Two strictly correlated electrons in a dome-shaped dot with a dome-shaped core

In the continuous plane, two electrons have a density ρ that is the sum of a part ∝ (1 − r²/4)³ for r < 2, holding 0.25, and a part ∝ (1 − r²/16)² for r < 4, holding 1.75. Pairs at distance d repel with w = 1/d. V is the least mean repulsion of any plan, a joint distribution of the two positions with density ρ.

Bounds on the repulsion are rounded outwards (lower ones down, upper ones up). Gaps come from the printed numbers.

The distance is at most r₁ + r₂, with equality on opposite sides of the centre. Its mean is therefore at most ∫rρ ≈ 0.25·0.8127 + 1.75·(64/35) ≈ 3.403, and as w is falling and convex, V ≥ w(∫rρ) ≥ 0.293. Placing the second electron at −r₁ gives V ≤ ∫ρ/(4r) ≤ 0.465. Convexity also makes it best to match small radii with large ones, since swapping partners brings two distances closer together whenever one pair has both larger radii. With N(r) the mean number within r, the optimal plan has N(r₁) = t and N(r₂) = 2 − t, for t uniform in (0, 1). The two radii meet at r = 1.65.

To bound its energy, cut t into K equal slices. Since w is convex, a pair's mean repulsion in a slice is at least w at its mean distance (Jensen), and at most the chord of w there, drawn across all distances that the positions' ranges allow (w at the least, if they are unbounded). For K = 5, with the chords from unrounded radii:
t | inner radius | outer radius | mean distance | repulsion ≥ | ≤
0 to 0.2 | 0 to 0.610 | 2.87 to 4.00 | 0.4006 + 3.182 | 0.2791 | 0.2946
0.2 to 0.4 | 0.610 to 0.898 | 2.49 to 2.87 | 0.7592 + 2.672 | 0.2914 | 0.2943
0.4 to 0.6 | 0.898 to 1.15 | 2.19 to 2.49 | 1.026 + 2.339 | 0.2971 | 0.2993
0.6 to 0.8 | 1.15 to 1.40 | 1.92 to 2.19 | 1.275 + 2.053 | 0.3004 | 0.3024
0.8 to 1 | 1.40 to 1.65 | 1.65 to 1.92 | 1.53 + 1.78 | 0.3021 | 0.3040

Averaging over the slices, with the last upper bound standing for V in gap/V:
K | V ≥ | V ≤ | gap/V | time
1 | 0.293 | 0.418 | 42% | <0.01 s
2 | 0.2939 | 0.3217 | 9.5% | <0.01 s
5 | 0.29402 | 0.29892 | 1.7% | <0.01 s
20 | 0.29411 | 0.29449 | 0.13% | 0.02 s
100 | 0.2941197 | 0.2941396 | 0.0068% | 0.09 s
500 | 0.29412015 | 0.29412130 | 0.00039% | 0.5 s

The dual certificate is the Kantorovich potential u, with u′(r) = w′(r + f), where f is the partner's radius, and u(∞) = 0. Then u(r₁) + u(r₂) − w(d) is greatest on the plan, where it equals 0.579, so V = ∫ρu − 0.579. Uncertified values:
r | N(r) | f | w(r + f) | u(r) | u(f)
0.13 | 0.010 | 3.63 | 0.266 | 0.570 | 0.275
0.3 | 0.051 | 3.328 | 0.276 | 0.558 | 0.297
0.52 | 0.148 | 3.00 | 0.284 | 0.541 | 0.323
0.76 | 0.299 | 2.67 | 0.292 | 0.521 | 0.350
0.96 | 0.448 | 2.42 | 0.296 | 0.503 | 0.372
1.2 | 0.639 | 2.136 | 0.300 | 0.482 | 0.397
1.3 | 0.720 | 2.02 | 0.301 | 0.473 | 0.407
1.5 | 0.880 | 1.81 | 0.302 | 0.455 | 0.426
1.7 | 1.036 | 1.61 | 0.302 | 0.437 | 0.445
2.1 | 1.335 | 1.23 | 0.300 | 0.400 | 0.479
2.5 | 1.604 | 0.893 | 0.295 | 0.365 | 0.509
3 | 1.853 | 0.517 | 0.284 | 0.323 | 0.541